Which solvable potential comes closest to a harmonic trap with a Gaussian dimple?

In the continuum in three dimensions, H = −½∇² + V(r) (ħ = 1, unit mass), with V(r) = r²/2 − 5e^(−8r²). With n radial nodes, bound the levels (n = 1, ℓ = 2), (n = 0, ℓ = 4), (n = 0, ℓ = 6) and (n = 2, ℓ = 3) by pointwise comparison with solvable potentials. Errors, in brackets, are relative to the kinetic energy.

Bounds are rounded outwards (lower ones down, upper ones up). Errors and the gap come from the printed numbers.

Let U be V plus the centrifugal term. If U − W ≥ c everywhere, min–max puts each level above c plus W's level, and U − W ≤ c puts it below. Each c is proved in interval arithmetic, for rounded parameters. Only some of the forms tried are listed. On each side the last is the best, leaving aside any that barely improves on a simpler one. Errors are measured from the middle of the node count's interval.

For n = 1, ℓ = 2, U = r²/2 − 5e^(−8r²) + 3/r², and a validated node count gives 5.49338 < E < 5.49339, with a kinetic energy near 2.76.
- The Coulomb form, W = ½[s(s − 1)/r² − b/r], has the level ½[−b²/(2n + 2s)²]. With s = 3 and b = 16.1: W = 3/r² − 8.05/r and U − W ≥ 6.024, tightest at r ≈ 2.0. Adding ½[−(16.1/8)²] ≈ −2.025 gives E ≥ 3.99 (54%).
- The pseudoharmonic form, W = ½[s(s − 1)/r² + b²r²], has the level ½[b(4n + 2s + 1)]. With s = 2.9 and b = 0.992: W = 2.755/r² + 0.492032r² and U − W ≥ 0.0883, tightest at r ≈ 2.4. Adding ½[0.992·10.8] ≈ 5.3568 gives E ≥ 5.445 (1.8%).
- From below, the search found no gain from moving s away from 3 in the Coulomb form.
- Oscillator, with s = 3 and b = 1: W = 3/r² + 0.5r² and U − W ≤ 0, tightest at r = ∞. Adding ½[1·11] ≈ 5.50000 gives E ≤ 5.5000 (0.24%).
- From above, the search found no gain from moving s away from 3 in the oscillator form.
The gap is 2.0%. This is how far the two best curves lie from U:
r | 0.74 | 1.1 | 2.4 | 3 | 3.6
probability inside r | 2% | 13% | 48% | 84% | 98%
pseudoharmonic, below | 0.3009 | 0.1235 | 0.0001 | 0.0106 | 0.0339
oscillator, above | 0.0626 | 0.0003 | under 10⁻¹² | under 10⁻¹² | under 10⁻¹²

For n = 0, ℓ = 4, U = r²/2 − 5e^(−8r²) + 10/r², and a validated node count gives 5.4999716 < E < 5.4999717, with a kinetic energy near 2.75.
- Coulomb, with s = 5 and b = 22.1: W = 10/r² − 11.05/r and U − W ≥ 7.441, tightest at r ≈ 2.2. Adding ½[−(22.1/10)²] ≈ −2.442 gives E ≥ 4.99 (19%).
- Pseudoharmonic, with s = 4.94 and b = 0.991: W = 9.7318/r² + 0.4910405r² and U − W ≥ 0.098, tightest at r ≈ 2.3. Adding ½[0.991·10.88] ≈ 5.3910 gives E ≥ 5.489 (0.40%).
- Oscillator, with s = 5 and b = 1: W = 10/r² + 0.5r² and U − W ≤ 0, tightest at r = ∞. Adding ½[1·11] ≈ 5.5000000 gives E ≤ 5.500000 (0.0010%).

For n = 0, ℓ = 6, U = r²/2 − 5e^(−8r²) + 21/r², and a validated node count gives 7.49999965 < E < 7.49999966, with a kinetic energy near 3.75.
- Coulomb, with s = 7 and b = 37: W = 21/r² − 18.5/r and U − W ≥ 10.492, tightest at r ≈ 2.6. Adding ½[−(37/14)²] ≈ −3.4923 gives E ≥ 6.99 (14%).
- Pseudoharmonic, with s = 6.96 and b = 0.995: W = 20.7408/r² + 0.4950125r² and U − W ≥ 0.0719, tightest at r ≈ 2.7. Adding ½[0.995·14.92] ≈ 7.42270 gives E ≥ 7.4946 (0.14%).
- Oscillator, with s = 7 and b = 1: W = 21/r² + 0.5r² and U − W ≤ 0, tightest at r = ∞. Adding ½[1·15] ≈ 7.500000000 gives E ≤ 7.50000000 (9.2×10⁻⁶%).

For n = 2, ℓ = 3, U = r²/2 − 5e^(−8r²) + 6/r², and a validated node count gives 8.49797 < E < 8.49798, with a kinetic energy near 4.25.
- Coulomb, with s = 4 and b = 29.4: W = 6/r² − 14.7/r and U − W ≥ 9.001, tightest at r ≈ 2.5. Adding ½[−(29.4/12)²] ≈ −3.0013 gives E ≥ 5.99 (59%).
- Pseudoharmonic, with s = 3.93 and b = 0.997: W = 5.75745/r² + 0.4970045r² and U − W ≥ 0.0539, tightest at r ≈ 3.0. Adding ½[0.997·16.86] ≈ 8.4047 gives E ≥ 8.458 (0.94%).
- Oscillator, with s = 4 and b = 1: W = 6/r² + 0.5r² and U − W ≤ 0, tightest at r = ∞. Adding ½[1·17] ≈ 8.50000 gives E ≤ 8.5000 (0.048%).

By these comparisons, the step from (n = 1, ℓ = 2) up to (n = 0, ℓ = 4) is between −0.011 and 0.055, which leaves their order open.